Is there a gap in a qutrit chain with the move 02 ↔ 10?

Each site of an infinite chain has the states |0⟩, |1⟩, |2⟩, and H = Σhᵢ, where hᵢ acts on 2 consecutive sites as P₁ + P₂, with orthogonal projectors on
P₁: 2|02⟩ − |10⟩
P₂: |11⟩
Bound Δ, the infimum of the positive spectrum over all finite defects and domain walls between zero-energy states.

All bounds are rounded outwards (lower ones down, upper ones up). The percentage width comes from the printed bounds.

The moves conserve the count N(1) + N(2). Up to period 3, the repeating patterns on which no term acts are 0, 2, 12, 012 and 122.

Upper bounds. H maps a finite defect in such patterns only to other shapes and positions of it, and any positive level among these is at least Δ. A search of hundreds of defects for low levels gave these examples:
- …000 2111 222… and …000 10111 222… form a closed class, which stays in place. On it 5H = [[14,−2], [−2,11]]. Here the lowest level is 2.
- …000 11 222… cannot move. On it H = 1.
- …000 11 000…, …000 102 000… and …000 22 000… form a closed class, which stays in place. On it 5H = [[6,−2,0], [−2,5,−2], [0,−2,4]]. Here the lowest level is 2/5.

On 3 sites, h₁+h₂ splits the strings on which it acts into connected classes:
002 010 (and 3 more with this spectrum): [[4,−2], [−2,1]]/5, eigenvalues 0, 1
011 (and 2 more with this spectrum): 1
022 102 110: [[4,−2,0], [−2,5,−2], [0,−2,6]]/5, eigenvalues 2/5, 1, 8/5
111: 2

A short certificate, checked exactly, is M = 0.43{h₁,h₂} + 0.57{h₂,h₃} + {h₁,h₃} + ΣᵢΣ_P aᵢ(P) Pᵢ ≥ 0, where h = ΣP:
projector | a₁, a₂, a₃ | 1 − Σa
P₁ | 0.15, 0.35, 0.29 | 0.21
P₂ | 0.29, 0.49, 0.01 | 0.21
The anticommutators have total weight 1 at each distance up to 2, as in H², and farther terms commute and have products ≥ 0. So the translates of M add up to at most H² − 0.21H, and Δ ≥ 0.21. On each class of connected states on which a term acts, M is
0002 0010 (and 3 more with this spectrum): [[116,−58], [−58,29]]/500, eigenvalues 0, 29/100
0011 (and 3 more with this spectrum): 1/100
0020 0100 (and 3 more with this spectrum): [[28,−14], [−14,7]]/100, eigenvalues 0, 7/20
0022 0102 0110 (and 1 more with this spectrum): [[700,−806,228], [−806,1211,−974], [228,−974,1940]]/2500, eigenvalues 0.00211, 0.408, 1.13
0111 (and 2 more with this spectrum): 41/25
0112 (and 1 more with this spectrum): 49/100
0200 1000 (and 2 more with this spectrum): [[12,−6], [−6,3]]/100, eigenvalues 0, 3/20
0202 0210 1002 1010: [[816,−378,−350,160], [−378,249,160,−110], [−350,160,291,−138], [160,−110,−138,84]]/500, eigenvalues 0, 3/20, 29/100, 61/25
0211 1011: [[173,−86], [−86,44]]/100, eigenvalues 1/100, 54/25
0220 1020 1100 (and 1 more with this spectrum): [[300,−494,172], [−494,1119,−866], [172,−866,1330]]/2500, eigenvalues 0.00374, 0.213, 0.883
0222 1022 1102 1110: [[300,−494,172,0], [−494,1119,−1322,228], [172,−1322,6366,−2974], [0,228,−2974,5815]]/2500, eigenvalues 0.0128, 0.395, 1.34, 3.70
1111: 479/100
1120 (and 2 more with this spectrum): 29/100

Lower bounds. Let εₘ be the least nonzero level of m consecutive terms with open ends. Terms more than 1 apart commute, so their products are ≥ 0, and ‖h‖ ≤ 1. Squaring the block and adding its translates, as Knabe did, then gives Δ ≥ (mεₘ − 1)/(m − 1). Gosset and Mozgunov's weights j(m + 1 − j) on the terms give (ε₇ − 1/12) at m = 7. More flexibly, a semidefinite program makes Σᵢⱼhᵢhⱼ/(m − |i − j|) − γΣhᵢ/m + Y⊗1 − 1⊗Y ≥ 0 on the block, where Y acts on the excited states of m − 1 terms, within each class of strings that they connect. Over all translates Y cancels and only distant products are missing, so H² ≥ γH and Δ ≥ γ.
m | largest matrix | εₘ ≥ | in the class of | Knabe | Gosset–Mozgunov | unknowns in Y | γ | seconds
2 | 3 | 2/5 | 022 | none | none | 2 | none | 0.02
3 | 4 | 2/5 | 0022 | 1/10 | 5/36 | 14 | 0.399999 | 0.1
4 | 6 | 2/5 | 00022 | 1/5 | 5/21 | – | not run | 0.02
5 | 9 | 2/5 | 000022 | 1/4 | 9/32 | – | not run | 0.05
6 | 12 | 0.399999 | 0000022 | 0.279 | 0.303 | – | not run | 0.1
7 | 18 | 0.399999 | 00000022 | 0.299 | 0.316 | – | not run | 0.3

What mattered at m = 3. Each version of that inequality is limited by a worst block state (uncertified), whose products at distance 0, 1, … add up to about the best γ, in units of its energy. With Y = 0 it has 25, 50, 25% of its energy on successive terms (averaged over degenerate states), whereas Y forces equal shares.
version | % of its energy in the leading parts of h | products by distance | γ
Y = 0 | P₁: 72, P₂: 28 | 1.0000, −0.9000, ≈0 | 0.0999
no products beyond distance 1 | P₁: 74, P₂: 26 | 1.000, −0.759 | 0.240
full | P₁: 72, P₂: 28 | 1.000, −0.600, ≈0 | 0.399999

So 0.399999 ≤ Δ ≤ 2/5, a width of under 0.001% of the upper bound.